Saturation field of competing exchange on the line graph of the Cairo pentagonal lattice, J = (0.6, −1, 0.4, 1)

Spins 1/2 sit on the infinite line graph of the Cairo pentagonal lattice (a site on each of its bonds, with two sites joined if those bonds meet). Its 2D cell has ten sites (A1 to A8, B1, B2), and B2(−1,0) is B2 shifted by (−1,0) cells. Each cell's 24 bonds form four symmetry classes:
class 1, J₁ = 0.6: A1–A5, A1–A8, A2–A3, A2–A6, A3–A4, A4–A6, A5–A7, A7–A8 (making squares)
class 2, J₂ = −1: A1–A7, A2–A4, A3–A6, A5–A8 (making dimers)
class 3, J₃ = 0.4: A1–B1, A2–B1, A3–B2(−1,0), A4–B1(0,−1), A5–B2, A6–B2, A7–B1(1,0), A8–B2(0,1) (making four-arm stars)
class 4, J₄ = 1: A1–A2, A3–A5(−1,0), A4–A7(−1,−1), A6–A8(0,−1) (making dimers)
H = Σ J Sᵢ·Sⱼ − h Σ Sᶻᵢ counts each bond once, with ħ = 1. Bound h*, the least h at which the fully polarized state is a ground state.

Bounds are rounded outwards (lower ones down, upper ones up), and a tiny safety margin can shift even round values. Gaps come from the printed bounds.

Let p₁, p₂, p₃, p₄ average the singlet projector Π = 1/4 − S·S by class, and n average ν = 1/2 − Sᶻ. A cell's energy exceeds the polarized state's by −4.8 p₁ + 4p₂ − 3.2 p₃ − 4p₄ + 10hn. Since 0 ≤ Πᵢⱼ ≤ νᵢ + νⱼ, and the antiferromagnetic couplings sum to 2.6 at A1 and 1.6 at B1, h* ≤ 2.6.

Give a magnon, or one flipped spin, the amplitudes u = 1, −1, 1, −1, −1, 1, 1, −1, 0, 0 on A1, A2, A3, A4, A5, A6, A7, A8, B1, B2 in every cell. A bond's Π is then (Δu)²/2, and by class Σ(Δu)² is 8 × 2² = 32, 0, 8 × 1² = 8 and 4 × 2² = 16. So h* ≥ (0.6 × 32 + 0.4 × 8 + 16)/(2 × 8) = 12/5 = 2.4.

A search for compact bound states of two, three or four magnons found none that beats one magnon.

Spread the coefficients of −4.8 p₁ + 4p₂ − 3.2 p₃ − 4p₄ + 10hn over a cluster to make an operator W, perhaps with added terms whose weights cancel over equivalent places. If W ≥ 0, then summing its symmetry copies shows that no state lies below the polarized one, so h* ≤ h. Here is one of 12 clusters tried with tuned weights, the best trade-off of bound and simplicity in its size range:
I, a pentagon with two of its seven neighbours: A1, A2, A6, B2, A5, A4, A7
The table has the best h at which a search by Newton's method certified each, to 0.001, with the number of free weights in brackets.
cluster | sites | equal weights | tuned weights | added pair terms | added three-site terms | gap relative to 2.400 | seconds
I | 7 | 3.068 | 2.401 (3) | 2.401 (5) | none free | 0.042% | 0.5

At h = 2.41, number the sites of I from 1 to 7 and share out these weights evenly:
Π, class 1, total −4.8: −0.4 over 1–5, 2–3; −4.4 over 3–6, 5–7
Π, class 2, total 4: 4 over 1–7, 2–6
Π, class 3, total −3.2: −3.2 over 3–4, 4–5
Π, class 4, total −4: −4 over 1–2
ν, A sites, total 19.28: 8.48 over 1, 2; 6.4 over 3, 5; 4.4 over 6, 7
ν, B sites, total 4.82: 4.82 over 4
With 1 to 6 flipped spins, W's lowest levels are 0.013, 0.20, 0.91, 4.5, 9.4, 17, and no other sector of flipped spins goes below the least of them. Interval Cholesky factorization proves W ≥ 0.013 outside the polarized state, where it vanishes, so h* ≤ 2.41. The table's 2.401 comes from a separate certificate at that h, with the weights tuned to seven decimals.

The best upper bound is the table's entry for I with tuned weights, whose certificate isn't printed. So 2.400 ≤ h* ≤ 2.401. The two sides are only 0.001 apart.